29 free fermions in a floor plan of six rectangles

· A B C
D E · ·
F · · ·

The lettered columns are 2, 2, 2 and 2 wide, and the rows, from the top, 2, 1 and 1 high. Spinless fermions fill the lowest 29 levels λₙ of the continuum −∇² in their union, which has hard walls. Bound each level and the total energy. Which level is sin πx sin πy?

Bounds are rounded outwards (lower ones down, upper ones up). Gaps and percentages come from the printed bounds.

With area 18, the Li–Yau bound on the sum is 2π×29²/18 ≥ 293.5. Cutting the region into rectangles, and freeing each side that isn't entirely wall, lowers every level. A rectangle's levels are π² times the sum of (half-waves/length)² along x and y:

piece | size | hard on | levels/π²
A | 2×2 | left, top | (1/4)² + (1/4)² = 1/8; (1/4)² + (3/4)² = 5/8; (3/4)² + (1/4)² = 5/8; (3/4)² + (3/4)² = 9/8; (1/4)² + (5/4)² = 13/8; (5/4)² + (1/4)² = 13/8; (3/4)² + (5/4)² = 17/8; (5/4)² + (3/4)² = 17/8; too high: (1/4)² + (7/4)² = 25/8
BC | 4×2 | right, bottom, top | (1/8)² + (1/2)² = 17/64; (3/8)² + (1/2)² = 25/64; (5/8)² + (1/2)² = 41/64; (1/8)² + 1 = 65/64; (7/8)² + (1/2)² = 65/64; (3/8)² + 1 = 73/64; (5/8)² + 1 = 89/64; (9/8)² + (1/2)² = 97/64; (7/8)² + 1 = 113/64; (11/8)² + (1/2)² = 137/64; (1/8)² + (3/2)² = 145/64; (9/8)² + 1 = 145/64; too high: (3/8)² + (3/2)² = 153/64
DF | 2×2 | left, bottom, top | (1/4)² + (1/2)² = 5/16; (3/4)² + (1/2)² = 13/16; (1/4)² + 1 = 17/16; (3/4)² + 1 = 25/16; (5/4)² + (1/2)² = 29/16; (1/4)² + (3/2)² = 37/16; too high: (5/4)² + 1 = 41/16
E | 2×1 | right, bottom | (1/4)² + (1/2)² = 5/16; (3/4)² + (1/2)² = 13/16; (5/4)² + (1/2)² = 29/16; (1/4)² + (3/2)² = 37/16; too high: (3/4)² + (3/2)² = 45/16

Hard partitions raise every level:

piece | size | levels/π²
ABC | 6×2 | (1/6)² + (1/2)² = 5/18; (1/3)² + (1/2)² = 13/36; (1/2)² + (1/2)² = 1/2; (2/3)² + (1/2)² = 25/36; (5/6)² + (1/2)² = 17/18; (1/6)² + 1 = 37/36; (1/3)² + 1 = 10/9; (1/2)² + 1 = 5/4; 1 + (1/2)² = 5/4; (2/3)² + 1 = 13/9; (7/6)² + (1/2)² = 29/18; (5/6)² + 1 = 61/36; 1 + 1 = 2; (4/3)² + (1/2)² = 73/36; (1/6)² + (3/2)² = 41/18; (1/3)² + (3/2)² = 85/36; (7/6)² + 1 = 85/36; (1/2)² + (3/2)² = 5/2; (3/2)² + (1/2)² = 5/2; (2/3)² + (3/2)² = 97/36; (4/3)² + 1 = 25/9; too high: (5/6)² + (3/2)² = 53/18
DF | 2×2 | (1/2)² + (1/2)² = 1/2; (1/2)² + 1 = 5/4; 1 + (1/2)² = 5/4; 1 + 1 = 2; (1/2)² + (3/2)² = 5/2; (3/2)² + (1/2)² = 5/2; too high: 1 + (3/2)² = 13/4
E | 2×1 | (1/2)² + 1 = 5/4; 1 + 1 = 2; too high: (3/2)² + 1 = 13/4

Crouzeix–Raviart levels μₙ on triangles of diameter at most h give 1/λₙ ≤ 1/μₙ + (0.1893h)² (Liu). This proves λ₃₂ ≥ 28.8, which lets the Lehmann–Goerisch method turn 31 piecewise polynomial Ritz functions into lower bounds. Level by level, there are four lower bounds and two upper ones:

n | ≥ cut | ≥ enclosing 8×4 box | ≥ Liu | ≥ Lehmann | ≤ Ritz | ≤ partitioned
1 | 1.23 | 0.77 | 2.42 | 2.43092 | 2.43094 | 2.75
2 | 2.62 | 1.23 | 3.14 | 3.15627 | 3.15628 | 3.57
3 | 3.08 | 2.00 | 4.39 | 4.41098 | 4.41099 | 4.94
4 | 3.08 | 2.62 | 4.68 | 4.70467 | 4.70468 | 4.94
5 | 3.85 | 3.08 | 5.90 | 5.93215 | 5.93216 | 6.86
6 | 6.16 | 3.08 | 7.00 | 7.03194 | 7.03195 | 9.33
7 | 6.16 | 3.85 | 8.77 | 8.83886 | 8.83889 | 10.15
8 | 6.32 | 4.47 | 9.60 | 9.67879 | 9.67882 | 10.97
9 | 8.01 | 4.93 | 10.28 | 10.35910 | 10.35911 | 12.34
10 | 8.01 | 5.70 | 11.12 | 11.20854 | 11.20856 | 12.34
11 | 10.02 | 6.16 | 11.73 | 11.81960 | 11.81962 | 12.34
12 | 10.02 | 6.16 | 12.21 | 12.30957 | 12.30958 | 12.34
13 | 10.48 | 6.32 | 12.25 | 12.33700 | 12.33701 | 12.34
14 | 11.10 | 6.93 | 12.98 | 13.08542 | 13.08544 | 14.26
15 | 11.25 | 8.01 | 14.02 | 14.14266 | 14.14268 | 15.91
16 | 13.72 | 8.01 | 15.73 | 15.88121 | 15.88123 | 16.73
17 | 14.95 | 8.17 | 16.04 | 16.18821 | 16.18825 | 19.74
18 | 15.42 | 9.40 | 17.97 | 18.15657 | 18.15661 | 19.74
19 | 16.03 | 10.02 | 19.27 | 19.53448 | 19.53456 | 19.74
20 | 16.03 | 10.02 | 19.54 | 19.73919 | 19.73922 | 20.02
21 | 17.42 | 10.48 | 19.56 | 19.80441 | 19.80445 | 22.49
22 | 17.88 | 10.48 | 21.24 | 21.53280 | 21.53294 | 23.31
23 | 17.88 | 11.10 | 22.26 | 22.55799 | 22.55819 | 23.31
24 | 20.97 | 11.25 | 22.38 | 22.71056 | 22.71066 | 24.68
25 | 20.97 | 12.33 | 23.40 | 23.76321 | 23.76342 | 24.68
26 | 21.12 | 12.33 | 23.81 | 24.18853 | 24.18879 | 24.68
27 | 22.36 | 13.10 | 24.14 | 24.51581 | 24.51640 | 24.68
28 | 22.36 | 13.10 | 24.72 | 25.10715 | 25.10758 | 26.60
29 | 22.82 | 13.72 | 25.28 | 25.67478 | 25.67556 | 27.42

Below, bracketing sums the cut and partitioned columns, and the finer Liu row and the last row sum theirs. The other rows are separate runs. Rows with a polynomial degree use Lehmann–Goerisch and Ritz, on meshes that are plain or graded towards the re-entrant corners. Liu's totals are compared with the last upper bound.

method | size | total ≥ | total ≤ | gap/upper | time
bracketing | 4 and 3 pieces | 361 | 464 | 22% | –
Liu, h = 0.45 | 888 edges | 367.0 | – | 15% | 0.1 s
Liu, h = 0.11 | 14784 edges | 425.8 | – | 1.2% | 3.8 s
degree 2 | 265 functions | no bound, as Ritz value 31 is 29.60 | 446.1 | – | 30 ms
degree 3 | 631 functions | 426.6 | 431.7 | 1.2% | 70 ms
degree 3, graded | 973 functions | 428.5 | 431.4 | 0.67% | 0.1 s
degree 5, graded | 3771 functions | 430.8013 | 430.8046 | 0.00077% | 0.4 s

The function sin πx sin πy vanishes on every grid line, so 2π² = 19.739… is an exact level. Only the enclosure of λ₂₀ contains it, so it is that level, and simple. It has 18 nodal domains, where Courant's theorem allows 20.